(A + E)⊗e pseudo-Jahn–Teller model: lowest level of a sector

A level |s⟩ (σz = −1) and two degenerate levels |i⟩ (σz = +1) are mixed by two degenerate vibrations aᵢ. Their number of quanta, N = Σaᵢ†aᵢ, has no cut-off, and in units of one quantum
H = N + 0.5σz + 0.4Σᵢ(|s⟩⟨i| + |i⟩⟨s|)(aᵢ + aᵢ†).
Enclose the lowest energy E among the states that H connects to |s⟩ with no quanta.

Bounds, which may include a small safety margin, are rounded outwards (lower ones down, upper ones up). Gaps and misses come from the printed numbers.

Rotations and reflections leave one state for each N: (Σaᵢ†²)ʲ on the starting state for N = 2j, and Σaᵢ†|i⟩⟨s| on that for N = 2j+1. Raising an |s⟩ state gives Σaᵢaᵢ† = N + 2 as the squared norm, and lowering it gives N. In this chain d(n) = ⟨n|H|n⟩ and β(n) = ⟨n−1|H|n⟩², counting sites from 0.
d(2j) = 2j − 0.5, β(2j) = 0.16(2j).
d(2j+1) = (2j+1) + 0.5 = 2j + 1.5, β(2j+1) = 0.16(2j+2).
Thus d = −0.5, 1.5, 1.5, 3.5, 3.5, 5.5, 5.5, 7.5, … and β = 0, 0.32, 0.32, 0.64, 0.64, 0.96, 0.96, 1.28, ….

For any weight q > 0, a link can lower the energy by at most qψ(n)² + (β/q)ψ(n−1)², by a completed square. So H ≥ diag R, with R(n) = d(n) − q(n) − β(n+1)/q(n+1) and q(0) = 0. The weights q(2j) = 2j and q(2j+1) = 2j+2 give
R(2j) = 2j − 0.5 − 2j − 0.16 = −0.66,
R(2j+1) = 2j + 1.5 − (2j+2) − 0.16 = −0.66.
So R = −0.66, −0.66, −0.66, −0.66, −0.66, … and E ≥ R(0) = −0.66.

Now keep sites 0 to 3 exact. For the tail, q(2j) = 0.8(2j) and q(2j+1) = 0.8(2j+2) give
R(2j) = 2j − 0.5 − 0.8(2j) − 0.2 = 0.4j − 0.7,
R(2j+1) = 2j + 1.5 − 0.8(2j+2) − 0.2 = 0.4j − 0.3.
Beyond site 3, R(n) ≥ R(4) = 0.1 ≥ x = −0.6602, so there the pivots of H − x, eliminated inwards by p(n) = d(n) − x − β(n+1)/p(n+1), are at least q(n). From q(4) = 3.2, rounding down:
p(3): 4.1602 − 0.64/3.2 → 3.9602
p(2): 2.1602 − 0.64/3.9602 → 1.9985
p(1): 2.1602 − 0.32/1.9985 → 2
p(0): 0.1602 − 0.32/2 → 0.0002
All are positive, so E ≥ −0.6602. The state ψ = (50, −14, 4, −1) has Σψ² = 2713 and Σdψ² = −1250 + 294 + 24 + 3.5 = −928.5, and the links subtract 2(700√0.32 + 56√0.32 + 4√0.64) ≥ 861.71, so ⟨H⟩ ≤ (−928.5 − 861.71)/2713 ≤ −0.6598.

The coupling lowers the level by S = d(0) − E ≈ 0.160. Each row is a separate certificate, whose pivots keep more digits than the worked ones.
last site kept | lower (pivots) | upper (chain cut there) | gap/S | time
1 | −0.664 | −0.648 | 0.10 | 3 ms
2 | −0.6603 | −0.6591 | 0.0075 | 2 ms
3 | −0.660010 | −0.659963 | 2.9e-4 | 2 ms
4 | −0.6600004 | −0.6599985 | 1.2e-5 | 2 ms
5 | −0.660000011 | −0.659999960 | 3.2e-7 | 2 ms

The first bound, −0.66, already lies in the last enclosure, so the pivots gained nothing. Uncertified, ⟨N⟩ ≈ 0.0861 and ⟨σz⟩ ≈ −0.852.

Second-order perturbation theory about site 0 gives −0.5 − 0.32/2 ≈ −0.66000000, which lies inside the enclosure. Fourth order adds (0.32/2²)(0.32/2 − 0.32/2) ≈ 0, and the sum, −0.66000000, lies inside the enclosure.

With the couplings scaled by λ, new round weights, and the miss and S taken from each row's upper bound:
λ | bound from the least R | E | its miss/S
0.25 | −0.51000 | [−0.51000, −0.50999] | none seen
0.5 | −0.5400 | [−0.5400, −0.5399] | none seen
1.5 | −0.860 | [−0.860, −0.859] | none seen
2 | −1.140 | [−1.140, −1.139] | none seen
3 | −1.94 | [−1.94, −1.93] | none seen